Moment hierarchy for the spin-1/2 Heisenberg model on the stacked Cairo pentagonal lattice, J = (1, 1, 1, 1)

Spins 1/2 sit on the infinite stacked Cairo pentagonal lattice (identical layers directly above each other). Its 3D cell has six sites (A1, A2, B1 to B4), and B2(0,−1,0) is B2 shifted by (0,−1,0) cells. Each cell's 16 bonds form four symmetry classes:
class 1, J₁ = 1: A1–B1, A1–B2(0,−1,0), A1–B3, A1–B4, A2–B1(1,0,0), A2–B2, A2–B3, A2–B4(1,1,0) (in a layer, making sheets)
class 2, J₂ = 1: B1–B2, B3–B4(1,0,0) (in a layer, making dimers)
class 3, J₃ = 1: A1–A1(0,0,1), A2–A2(0,0,1) (between layers, making chains)
class 4, J₄ = 1: B1–B1(0,0,1), B2–B2(0,0,1), B3–B3(0,0,1), B4–B4(0,0,1) (between layers, making chains)
H = Σ J Sᵢ·Sⱼ counts each bond once, with ħ = 1. Bound the ground-state energy per site, e.

Bounds and proved ranges are rounded outwards (lower ends down, upper ends up), and a tiny safety margin can shift even round values. Gaps and percentages come from the printed numbers.

Let c₁, c₂, c₃, c₄ be the means of ⟨S·S⟩ over each class. Then e = (4/3)c₁ + (1/3)c₂ + (1/3)c₃ + (2/3)c₄. Squares give a first bound. Their four-spin terms cancel by S×S = iS, and an unbonded pair is given its extreme S·S.
Let S be A1's spin, and L₁ the sum over B1, B2(0,−1,0), B3, B4 and L₃ the sum over A1(0,0,1), A1(0,0,−1). For U = −3.9 S − 0.5 L₁ − 0.5 L₃ + iS×(L₁ + 0.9 L₃) and V = 2 + S·(L₁ + 0.9 L₃),
  0 ≤ U†·U + V² = 15.4075 + 13.7 S·L₁ + 12.81 S·L₃ + L₁² + 1.85 L₁·L₃ + 0.8575 L₃².
On average S·L₁ = 4c₁, S·L₃ = 2c₃, L₁² ≤ 6, L₁·L₃ ≤ 2 and L₃² ≤ 2, so 54.8 c₁ + 25.62 c₃ ≥ −26.8225.
Let S be B1's spin, and L₁ the sum over A1, A2(−1,0,0), L₂ the spin of B2 and L₄ the sum over B1(0,0,1), B1(0,0,−1). For U = −3.4 S − 0.5 L₁ − 0.5 L₂ − 0.5 L₄ + iS×(0.9 L₁ + L₂ + L₄) and V = 1.7 + S·(0.9 L₁ + L₂ + L₄),
  0 ≤ U†·U + V² = 11.56 + 10.87 S·L₁ + 11.6 S·L₂ + 11.6 S·L₄ + 0.8575 L₁² + 1.85 L₁·L₂ + 1.85 L₁·L₄ + L₂² + 2L₂·L₄ + L₄².
On average S·L₁ = 2c₁, S·L₂ = c₂, S·L₄ = 2c₄, L₁² ≤ 2, L₁·L₂ ≤ 0.5, L₁·L₄ ≤ 1, L₂² = 0.75, L₂·L₄ ≤ 0.5 and L₄² ≤ 2, so 21.74 c₁ + 11.6 c₂ + 23.2 c₄ ≥ −19.8.
Multiplying by 0.01293 and 0.02874 and adding gives e ≥ −0.91587 + R, with the remainder R = −0.00004 c₁ − 0.00006 c₂ + 0.00207 c₃ − 0.00011 c₄ (rounded away from zero). Since c₁ ≤ 1/4, c₂ ≤ 1/4, c₃ ≥ −3/4 and c₄ ≤ 1/4, R ≥ −0.00161. So e ≥ −0.9175.

Any state bounds e from above. These repeat a unit along the given cell vectors, perhaps with commuting or disjoint gates on top, so that interval arithmetic can evaluate them on the infinite lattice.
optimized unit | repeated by | e ≤
twelve unentangled spins | (1,0,1) (0,1,1) (0,0,2) | −0.5690
twelve spins with 32 commuting gates exp(−iθSᶻSᶻ), one a bond, in local axes | (1,0,1) (0,1,1) (0,0,2) | −0.7049
one 14-site and one 10-site cluster | (1,1,0) (1,−1,0) (0,0,2) | −0.6595
one 14-site and one 10-site cluster joined by six 4-site gates | (1,1,0) (1,−1,0) (0,0,2) | −0.6991

The matrix ⟨P†Q⟩ over any list of operators is positive semidefinite in every state. A ground state averaged over symmetries keeps its energy, so entries can be equated under translations and 16 point operations, and many vanish or coincide by spin symmetries and time reversal. Optimizing over the remaining entries, or moments, is a semidefinite program, whose dual certificate is verified in interval arithmetic. Lists are centred on A1 and B1, with 1 included, and reach is the sum of an operator's sites' distances from the centre, in bonds. For example, with A1, B1, A1(0,0,1) as sites 0 to 2, the matrix's real part, summed over components, includes
P \ Q | S₀ | S₁ | S₂ | iS₀×S₁ | iS₀×S₂
S₀ | 3/4 | c₁ | c₃ | −c₁ | −c₃
S₁ | c₁ | 3/4 | ⟨S₁·S₂⟩ | c₁ | 0
S₂ | c₃ | ⟨S₁·S₂⟩ | 3/4 | 0 | c₃
iS₀×S₁ | −c₁ | c₁ | 0 | 3/8 − (1/2)c₁ | (1/2)⟨S₁·S₂⟩
iS₀×S₂ | −c₃ | 0 | c₃ | (1/2)⟨S₁·S₂⟩ | 3/8 − (1/2)c₃

rung | operators added (how many at each centre) | moments | e ≥ | relative gap to −0.7049 | uncertified c₁, c₂, c₃, c₄ | seconds
1 | Sᵢ to reach 1 (7+6) | 12 | −2.0001 | 184% | −0.75, −0.75, −0.75, −0.75 | <0.1
2 | Sᵢ to reach 3 (63+58) | 118 | −1.7072 | 142% | −0.53, −0.75, −0.75, −0.75 | 0.1
3 | Sᵢ·Sⱼ on bonds to reach 4 (36+30) | 225 | −1.1356 | 61% | −0.34, −0.51, −0.53, −0.51 | 0.2
4 | Sᵢ×Sⱼ on bonds to reach 4 (36+30) | 428 | −0.8060 | 14% | −0.27, −0.32, −0.33, −0.35 | 0.4
5 | rank-2 SᵢSⱼ on bonds to reach 4 (36+30) | 428 | −0.8060 | 14% | −0.27, −0.32, −0.33, −0.35 | 0.5
6 | products of spins two steps apart to reach 2 (99+78) | 1135 | −0.7926 | 12% | −0.26, −0.32, −0.32, −0.34 | 2
7 | three-spin products to reach 2 (60+40) | 1384 | −0.7922 | 12% | −0.26, −0.32, −0.32, −0.34 | 4
8 | Sᵢ to reach 4 (129+121); Sᵢ×Sⱼ on bonds to reach 5 (98+88); three-spin products to reach 3 (164+128) | 4496 | −0.7810 | 11% | −0.26, −0.31, −0.32, −0.34 | 57
Rank 2 is the symmetric traceless part of the tensor product, and pairs two steps apart get all three products. Three-spin products live on connected triples, as Sᵢ(Sⱼ·Sₖ) and Sᵢ·(Sⱼ×Sₖ). The levels of a two-arm star require 2c₃ ≥ −1, but rungs 1, 2 and 3 have −1.50, −1.50 and −1.06. Rung 4 has −0.66.

Starting from rung 7's −0.7922, each group of operators is either dropped or extended by one shell, and the extensions' gains were used to choose rung 8:
operators | e ≥ if dropped | next reach (how many) | moments | e ≥ if extended
Sᵢ | −0.8240 | 4 (129+121) | 2442 | −0.7870
Sᵢ·Sⱼ on bonds | −0.7924 | 5 (98+88) | 1976 | −0.7922
Sᵢ×Sⱼ on bonds | −0.8146 | 5 (98+88) | 2552 | −0.7870
rank-2 SᵢSⱼ on bonds | −0.7922 | 5 (98+88) | 3144 | −0.7922
products of spins two steps apart | −0.8040 | 3 (123+96) | 1615 | −0.7920
three-spin products | −0.7926 | 3 (164+128) | 1941 | −0.7903
Dropping Sᵢ costs most, 0.0318 or 36% of that rung's gap. Adding Sᵢ·Sⱼ on bonds gained 0.5716 at first, but only 0.0002 of that is lost by dropping them now.

Rung 8 raises the −0.9175 worked out above to −0.7810, with a separate certificate that isn't printed. So −0.7810 ≤ e ≤ −0.7049, which is 0.1359 to 0.2120 below the unentangled state's −0.5690. Diagonalizing 18 sites with periods (1,0,1) (0,1,1) (0,0,3) gives an uncertified −0.6497, which the upper bound rules out for the infinite lattice. Minimizing and maximizing a mean under rung 7 and e ≤ −0.7049 bounds it too.
symmetry-averaged mean | rung 8, uncertified | best trial state | proved range
c₁ | −0.258 | −0.214 | −0.351 to −0.123
c₂ | −0.309 | −0.317 | −0.598 to 0.186
c₃ | −0.318 | −0.308 | not run
c₄ | −0.341 | −0.317 | −0.449 to −0.128
S·S on A1–B1(0,0,1) (2 steps) | 0.157 | not run | 0.048 to 0.230
S·S on A1–B2 (2 steps) | 0.105 | not run | −0.228 to 0.196
S·S on A1–B2(0,0,1) (3 steps) | −0.103 | not run | −0.262 to 0.239
S·S on A1–B1(0,0,2) (3 steps) | −0.136 | not run | not run
S·S on A1–B2(0,0,2) (4 steps) | 0.104 | not run | not run

At other values of J₄, rung 7 and a state with commuting gates, its repeating unit and angles chosen afresh for each row, give these bounds, beside the rung's uncertified means:
J₄ | e ≥ | e ≤ | relative gap | c₁ | c₂ | c₃ | c₄ | S·S on A1–B1(0,0,1)
0.25 | −0.6474 | −0.5682 | 14% | −0.28 | −0.46 | −0.28 | −0.21 | 0.14
0.5 | −0.6880 | −0.6079 | 13% | −0.27 | −0.40 | −0.29 | −0.27 | 0.15
0.75 | −0.7373 | −0.6540 | 13% | −0.27 | −0.36 | −0.30 | −0.31 | 0.16
1.25 | −0.8513 | −0.7593 | 12% | −0.26 | −0.28 | −0.33 | −0.36 | 0.16
1.5 | −0.9133 | −0.8163 | 12% | −0.25 | −0.26 | −0.34 | −0.38 | 0.16
2 | −1.0436 | −0.9357 | 12% | −0.24 | −0.22 | −0.36 | −0.40 | 0.16